Do 4pπ and 5fσ cross in BBe⁸⁺?

An electron in ℝ³ has H = −½Δ − 5/r_A − 4/r_B in atomic units, with A and B fixed R apart. In ξ = (r_A+r_B)/R and η = (r_B−r_A)/R, the level 4pπ has axial angular momentum m = 1, 2 nodes in ξ and no node in η, and 5fσ has m = 0, one node in ξ and 3 nodes in η (the names are those of the united atom). Are their energies E(R) ever equal?

Bounds are rounded outwards (lower ones down, upper ones up). The column "apart by at least" and the percentage come from the printed bounds.

4pπ starts from charge 9's 4p as −81/32 + (27/16)R². At large R, 4pπ becomes A's n = 4 parabolic state with n₁ = 2, n₂ = 0, at −25/32. There it is about −25/32 − 4/R + 48/(5R²).
5fσ starts from charge 9's 5f as −81/50 − 0.08229R². 2sσ, 3pσ, 4dσ and 5fσ never cross, so at large R they end at −25/8 (n = 2 on A), −2 (n = 2 on B), −25/18 (n = 3 on A) and −8/9 (n = 3 on B), 5fσ with parabolic numbers n₁ = 1, n₂ = 1. There it is about −8/9 − 5/R.
These series put 4pπ lower at small R and 5fσ lower at large R.

With E = −2p²/R², 2r_Ar_B(H−E) is the sum of X = −∂(ξ²−1)∂ + m²/(ξ²−1) + p²(ξ²−1) − 9Rξ on ξ > 1 and Y = −∂(1−η²)∂ + m²/(1−η²) + p²(1−η²) − Rη on |η| < 1. 4pπ pairs X's third eigenvalue α with Y's lowest β, and 5fσ the second with the fourth. As α + β grows with p and vanishes at the level, a level is above a trial energy exactly when its α + β > 0 there. On Laguerre and Legendre series, X and Y are diagonal plus a sum of squares. Dropping the squares beyond a cut gives exact floors under α and β, and zeroing the coefficients beyond it gives ceilings.
At R = 1.2 and p = 1.15, 4pπ has α ≤ −4 and β ≤ 3, so α + β ≤ −1; 5fσ has α ≥ −12.4 and β ≥ 12.6, so α + β ≥ 0.2. So 4pπ < −2(1.15/1.2)² < 5fσ.
At R = 2 and p = 2, 4pπ has α ≥ −2 and β ≥ 4, so α + β ≥ 2; 5fσ has α ≤ −14.5 and β ≤ 14.1, so α + β ≤ −0.4. So 5fσ < −2(2/2)² < 4pπ.
Hence they cross between 1.2 and 2. At 2, cuts at N Laguerre and L Legendre terms give:
N | L | 5fσ | 4pπ | apart by at least | time
4 | 5 | [−2.26, −2.06] | [−1.76, −1.74] | 0.3 | 10 ms
4 | 7 | [−2.072, −2.070] | [−1.751, −1.749] | 0.319 | 10 ms

Bisecting [1.2, 2], with cuts that enclose each level to 1/30 of their difference before rounding:
R | 4pπ | 5fσ | lower | N, L (each the larger of the two levels')
1.5 | [−1.894, −1.893] | [−1.909, −1.908] | 5fσ | 5, 7
1.4 | [−1.928, −1.926] | [−1.867, −1.865] | 4pπ | 5, 6
1.45 | [−1.911, −1.910] | [−1.888, −1.886] | 4pπ | 5, 7
1.48 | [−1.90028, −1.90026] | [−1.89978, −1.89976] | 4pπ | 5, 8
1.49 | [−1.8971, −1.8968] | [−1.9042, −1.9040] | 5fσ | 5, 7
1.485 | [−1.8987, −1.8986] | [−1.9020, −1.9018] | 5fσ | 5, 8
1.482 | [−1.8997, −1.8996] | [−1.9007, −1.9006] | 5fσ | 5, 8
A crossing lies in [1.48, 1.482], a range of 0.14%. The product RE falls as R grows, by the virial theorem, so the energy there is between 1.482×(−1.8997)/1.48 ≥ −1.9023 and 1.48×(−1.9002)/1.482 ≤ −1.8976, using long cuts for 4pπ's floor at 1.482 and its ceiling at 1.48.

There, uncertified, 4pπ has kinetic energy 1.42, ⟨ξ⟩ = 2.68 and ⟨η⟩ = 0.18 in its eigenfunctions of X and Y, and 5fσ has 2.53, 2.14 and −0.03, so the slopes differ by 1.11/1.48 ≈ 0.75.

Since RE falls, on a stretch [x, y] the difference 4pπ − 5fσ is at least (y × 4pπ's floor at y − x × 5fσ's ceiling at x)/y:
on [2.9, 4], (2.9×2.12 − 4×1.42)/4 ≥ 0.117;
on [2.26, 2.9], (2.26×2.1 − 2.9×1.57)/2.9 ≥ 0.0665;
on [2, 2.26], (2×2.07 − 2.26×1.69)/2.26 ≥ 0.141.
That excludes a crossing from 2 to 4.